Delsarte–Yudin bounds for 75 particles on the sphere S² with the soft-core repulsion 1/(1 + (r/0.8)⁶)

N = 75 classical particles lie on the unit sphere in ℝ³, and r is the chord between two. The energy E sums 1/(1 + (r/0.8)⁶) over all 2775 pairs, and E₀ is its minimum. Particles may coincide.

Bounds are rounded outwards (lower ones down, upper ones up). Gaps and the slack on the trial come from the printed bounds, and shares of the slack are rounded so that they add up.

Write 1/(1 + (r/0.8)⁶) as f(t), with t = x·y = 1 − r²/2. The zonal polynomials of S² are P₁ = t, P₂ = (3t² − 1)/2, P₃ = (5t³ − 3t)/2, P₄ = (35t⁴ − 30t² + 3)/8, P₅ = (63t⁵ − 70t³ + 15t)/8, … By the addition theorem, each structure factor S_k = 1 + (2/75) Σ_pairs P_k(t) is a sum of squares. For h = Σ c_k P_k,
E = 2812.5 c₀ − 37.5 h(1) + Σ_pairs (f − h) + 37.5 Σ_(k≥1) c_k S_k,
so E₀ ≥ 2812.5 c₀ − 37.5 h(1) if h ≤ f and c₁, c₂, … ≥ 0. Numerically f = 0.191 + 0.413 P₁ + 0.377 P₂ + 0.197 P₃ + 0.0199 P₄ − 0.0777 P₅ − 0.0919 P₆ − 0.0587 P₇ + … The negative P₅ term rules out h = f.

Linear programs find h, and interval arithmetic proves h ≤ f. The dual optimum (uncertified) gives a particle w partners at each contact point t, and its first negative S_k shows the least degree worth trying next.
degree | t (w) with w ≥ 0.01 | f(t) | lower bound | next S_k ≤ −0.002 (k ≤ 30) | seconds
1 | −0.014 (74) | 0.03 | 84 | S₂ = −36 | 0.04
2 | −1 (18.5), 0.315 (55.5) | 0.004, 0.093 | 195 | S₃ = −39 | 0.04
3 | −0.611 (34.6), 0.468 (36.2), 1 (3.2) | 0.008, 0.179, 1 | 371.5 | S₄ = −19 | 0.05
4 | −1 (5), −0.52 (29.1), 0.385 (33.7), 1 (6.2) | 0.004, 0.009, 0.123, 1 | 397.59 | S₇ = −7.1 | 0.05
7 | −0.95 (6.7), −0.492 (27.9), 0.39 (33.3), 1 (6.1) | 0.004, 0.01, 0.126, 1 | 398.15 | S₈ = −5.7 | 0.06
9 | −0.995 (4), −0.696 (11.1), −0.422 (19.9), 0.392 (32.9), 1 (6.1) | 0.004, 0.007, 0.011, 0.127, 1 | 398.74 | S₁₄ = −2.1 | 0.07
14 | −1 (3.5), −0.902 (0.77), −0.687 (11), −0.42 (19.7), 0.392 (32.9), 1 (6.1) | 0.004, 0.005, 0.007, 0.011, 0.127, 1 | 398.74 | S₂₃ = −0.11 | 0.09
23 | −1 (3.5), −0.898 (0.77), −0.687 (11), −0.42 (19.7), 0.392 (32.9), 1 (6.1) | 0.004, 0.005, 0.007, 0.011, 0.127, 1 | 398.74 | – | 0.1

The best of 300 descents puts the particles on 12 sites, to within r = 0.02: 3 sites holding 7 and 9 sites holding 6. Between sites t runs from −0.999 to 0.464. Its S_k start 0.015, 0.010, 0.0046, 0.056, 0.30, 33, 0.074. Its verified energy gives 398.74 ≤ E₀ ≤ 401.37. Random positions average 531.2, so the correlation energy (the amount that the upper bound saves) is 129.8. Relative to the correlation energy, the gap is 245% at degree 1, 159% at 2, 23% at 3, 2.9% at 4, 2.5% at 7, 2.0% at 9, 2.0% at 14 and 2.0% at 23.

A short certificate is exactly
h = 0.15509 + 0.3279 P₁ + 0.2938 P₂ + 0.1608 P₃ + 0.0468 P₄ + 0.0075 P₇ + 0.0063 P₈ + 0.0018 P₉,
with h ≤ f proved on 25 subintervals. It has h(1) = 0.99999 against f(1) = 1, so E₀ ≥ 398.69. Its slack on the trial is 2.68. From unrounded values, the S_k supply 17.4% of that, including S₁ (6.9%), S₂ (4.2%) and S₄ (3.7%). The table shares out the rest, assigning the trial's pairs to the nearest local minimum of f − h.
t | P₁, P₂, P₃, P₄, P₇, P₈, P₉ | f | h | pairs | share of slack
−0.977 | −0.977, 0.932, −0.866, 0.782, −0.45, 0.325, −0.2 | 0.00422 | 0.00415 | 234 | 0.8%
−0.667 | −0.667, 0.167, 0.259, −0.427, −0.24, 0.316, −0.185 | 0.00702 | 0.00699 | 0 | 0%
−0.432 | −0.432, −0.22, 0.446, −0.172, −0.066, −0.227, 0.244 | 0.01104 | 0.01101 | 1170 | 1.0%
0.392 | 0.392, −0.27, −0.437, −0.098, −0.034, −0.273, −0.172 | 0.12724 | 0.12724 | 1173 | 80.7%
1 | 1, 1, 1, 1, 1, 1, 1 | 1.00000 | 0.99999 | 198 | 0.1%

The same h gives E₀ ≥ 0.077545N² − 0.499995N for every N.
N | lower | trial's sites × occupancy | upper
73 | 376.73 | 3×7 + 7×6 + 2×5 | 380.01
74 | 387.63 | 2×7 + 10×6 | 390.18
75 | 398.69 | 3×7 + 9×6 | 401.37
76 | 409.90 | 5×7 + 6×6 + 1×5 | 413.36
77 | 421.26 | 5×7 + 7×6 | 424.29

Must particles come close? If all pairs have r ≥ r₀, h ≤ f is only needed there, and degree 30 gives E ≥ 398.88 for r₀ = 0.02, E ≥ 399.65 for r₀ = 0.05 and E ≥ 403.65 for r₀ = 0.1. The last exceeds the upper bound, so every ground state has a pair with r < 0.1.